BeB⁸⁺ at a bond length of 4, lowest π state: a lower bound from the local energy, built term by term

An electron moves around two fixed nuclei on the z axis: A, of charge 5, at z = −2, and B, of charge 4, at z = 2. The boron nucleus is A, not B. The electron's distances are a from A and b from B. E is the lowest level with angular momentum 1 about the z axis. In atomic units, without the constant Coulomb energy between A and B,
  H = −∇²/2 + V, with V = −5/a − 4/b.
A large variational calculation gives E ≈ −4.11764 (computed), and the continuum for this symmetry starts at 0. The task is to prove a lower bound without a basis set.

Use the prolate spheroidal coordinates λ = (a + b)/4 and μ = (a − b)/4, and let p = λ² − μ², so that λ ≥ 1, −1 ≤ μ ≤ 1 and V = μ/(2p) − 9λ/(2p). The lowest state is unique and has no nodes beyond those that its symmetry forces, so it is χ times a function of λ and μ, where χ = x + iy. As ∇²χ = 0, ∇²(χf) = χΔf, where Δf = ∇²f + 2∇χ·∇f/χ. Then
  |∇λ|² = (λ² − 1)/(4p), |∇μ|² = (1 − μ²)/(4p), ∇λ·∇μ = 0, Δλ = λ/p, Δμ = −μ/p.

The local energy of φ = χ exp(−S) is
  W = Hφ/φ = V + ΔS/2 − |∇S|²/2.
For any state ψ of this form, integration by parts gives ⟨ψ|H − W|ψ⟩ = ∫|∇ψ − ψ∇φ/φ|²/2 ≥ 0, so E ≥ inf W (Barta's inequality). Here S must be finite inside the region. It may have cusps, but no kink across a surface, which would add a delta function to W. W is concave in the coefficients of S, so optimizing them is a convex problem with one constraint for each configuration, and only a few constraints are active. Adding a multiple of f to S changes W at the rate Δf/2 − ∇S·∇f. It can raise the best bound by at most its coefficient times the sum of these rates, weighted by the active constraints' Lagrange multipliers. Limits are for ε → 0⁺. Where W diverges, the constraint is that its leading coefficient is not negative, and the rates are those of that coefficient. The rates use the printed coefficients. Multipliers and optimized values are only computed. The multipliers add up to 1, apart from those where W diverges, and negligible ones are left out. “Proved” means that W ≥ the bound, with its denominators cleared, was verified rigorously for all configurations by Bernstein subdivision. Proved bounds are rounded down, and the gaps and their percentages come from the bounds and E as printed.

Start with S = αλ + βμ, for which
  W = −α²(λ² − 1)/(8p) − β²(1 − μ²)/(8p) + (α − 9)λ/(2p) + (1 − β)μ/(2p).
With β = 1 and α = 9, E ≥ −10.2 is proved, which leaves a gap of 6.1 to the computed E.
At the optimum, the active constraints are:
  (1) λ = 1.5, μ = 1 (on the axis, 1.0 from B): W = −α²/8 + 3α/5 − 2β/5 − 5, multiplier 1
  (2) λ = 1, μ = ε − 1 (at A): εW → α/4 + β/4 − 5/2, multiplier 4.1
  (3) λ = 1 + ε, μ = 1 (at B): εW → α/4 − β/4 − 2, multiplier 2.5
Constraint (1) lies on μ = 1, where
  W = −α²/8 + (1 − β)/(2(λ² − 1)) + (α − 9)λ/(2(λ² − 1)).

Each new term comes from a scan of simple ones, with constants sized from the variational wave function. Every candidate in turn is added, with all the coefficients roughly optimized, and one is picked by how much of the gap it closes, with a penalty for a long Δf. The other candidates shown are sampled afterwards, favouring those that gain, but leaving out any that beat it or nearly tie. Pairs of the candidates shown are tried too, though some may be skipped. A pair is kept only if it looks clearly better than those tried that include the term picked and have no tiny coefficient. The search also tries dropping a term that it added earlier, or changing any constant in it. These tries are reported only when they are adopted.

Round 1. About 40 candidates are tried for a term γf, including these:
  f = μ⁴, Δf = (3μ² − 7μ⁴)/p.
  f = λ², Δf = (5λ² − 1)/(2p). It makes ε²W → −γ²/2 at λ = 1/ε + 1, μ = 0, so γ = 0.
  f = λμ², Δf = (λ − 3λμ²)/(2p).
  f = ln(1.5 − μ), Δf = (4μ/(1.5 − μ) − (1 − μ²)/(1.5 − μ)²)/(4p).
With all the coefficients optimized again:
  f | rates at (1), (2), (3) | weighted sum | best γ | bound
  μ⁴ | −1.6, −1, −1 | −8.2 | −1.2 | −4.63
  λμ² | −2.9, −0.25, −0.25 | −4.6 | −2.6 | −5.52
  ln(1.5 − μ) | 0.8, −0.1, 0.5 | 1.6 | 7.0 | −4.18
Keep ln(1.5 − μ), so that S = αλ + βμ + γ ln(1.5 − μ).
With γ = 7, β = 7.77 and α = 5.2, E ≥ −4.179 is proved, which leaves a gap of 0.061.
At the optimum, the active constraints are:
  (1) λ = 1.21, μ = −0.82 (0.78 from A): multiplier 0.93
  (2) λ = 1.2, μ = 0.8 (0.80 from B): multiplier 0.07

Round 2. About 35 candidates are tried for a term δf, including these:
  f = ln(2 − μ²), Δf = (2(5μ² − 1)/(2 − μ²) + 4(μ⁴ − μ²)/(2 − μ²)²)/(4p).
  f = 1/λ², Δf = −(3/λ⁴ + 1/λ²)/(2p).
  f = λ/(1 + λ), Δf = 1/(2(1 + λ)(λ² − μ²)).
  f = ln(0.2 + μ²), Δf = (2(1 − 5μ²)/(0.2 + μ²) + 4(μ⁴ − μ²)/(0.2 + μ²)²)/(4p).
With all the coefficients optimized again:
  f | rates at (1), (2) | weighted sum | best δ | bound
  ln(2 − μ²) | −0.12, 0.13 | −0.10 | −0.19 | −4.158
  1/λ² | 0.20, 0.16 | 0.20 | 0.073 | −4.163
  λ/(1 + λ) | −0.013, −0.0057 | −0.012 | −1.4 | −4.159
  ln(0.2 + μ²) | −0.11, −0.54 | −0.14 | −0.32 | −4.140
Keep ln(0.2 + μ²), so that S = αλ + βμ + γ ln(1.5 − μ) + δ ln(0.2 + μ²).
With δ = −0.32, γ = 5.35, β = 6.503 and α = 5.18, E ≥ −4.141 is proved, which leaves a gap of 0.023.
At the optimum, the active constraints are:
  (1) λ = 1.212, μ = −0.86 (0.70 from A): multiplier 0.758
  (2) λ = 1.212, μ = −0.48 (1.5 from A): multiplier 0.24
  (3) λ = 1.21, μ = 0.84 (0.74 from B): multiplier 0.002

Round 3. About 35 candidates are tried for a term ηf, including these:
  f = μ⁵, Δf = 5(μ³ − 2μ⁵)/p.
  f = λμ, Δf = 0.
  f = μ⁴.
  f = ln(0.5 + λ), Δf = (4λ/(0.5 + λ) − (λ² − 1)/(0.5 + λ)²)/(4p).
  f = λ/(1 + λ).
With all the coefficients optimized again:
  f | rates at (1), (2), (3) | weighted sum | best η | bound
  μ⁵ | −0.13, −0.31, −0.27 | −0.17 | −0.0030 | −4.1396
  λμ | 0.194, −0.615, −0.408 | −0.0014 | no gain (meaning under about 1% of what is left to gain)
  μ⁴ | −0.0089, 0.44, −0.40 | 0.098 | 0.0060 | −4.1396
  ln(0.5 + λ) | −0.028, −0.017, −0.023 | −0.025 | −0.78 | −4.1208
  λ/(1 + λ) | −0.015, −0.0090, −0.013 | −0.014 | −1.4 | −4.1213
Keep ln(0.5 + λ), so that S = αλ + βμ + γ ln(1.5 − μ) + δ ln(0.2 + μ²) + η ln(0.5 + λ).
With η = −0.78, δ = −0.32, γ = 5.34, β = 6.487 and α = 5.6404, E ≥ −4.1209 is proved, which leaves a gap of 0.0033.

So far, S = 5.6404λ + 6.487μ + 5.34 ln(1.5 − μ) − 0.32 ln(0.2 + μ²) − 0.78 ln(0.5 + λ)
gives E ≥ −4.1209. The gap is 0.054% of the first one, and 0.079% of the binding energy. Optimized, all the terms give −4.1208, and leaving out one that was added earlier would give:
  without ln(1.5 − μ): −4.90
  without ln(0.2 + μ²): −4.158

The search went further. Those steps are left out, as each gained little or was not proved, but they did lead to a better bound. The best one proved is E ≥ −4.1201, which leaves a gap of 0.0025, and comes from
  S = 5.683λ + 6.52933μ + 5.39 ln(1.5 − μ) − 0.311 ln(0.2 + μ²) − 0.87 ln(0.5 + λ) − 0.009/λ² + 0.002μ⁶.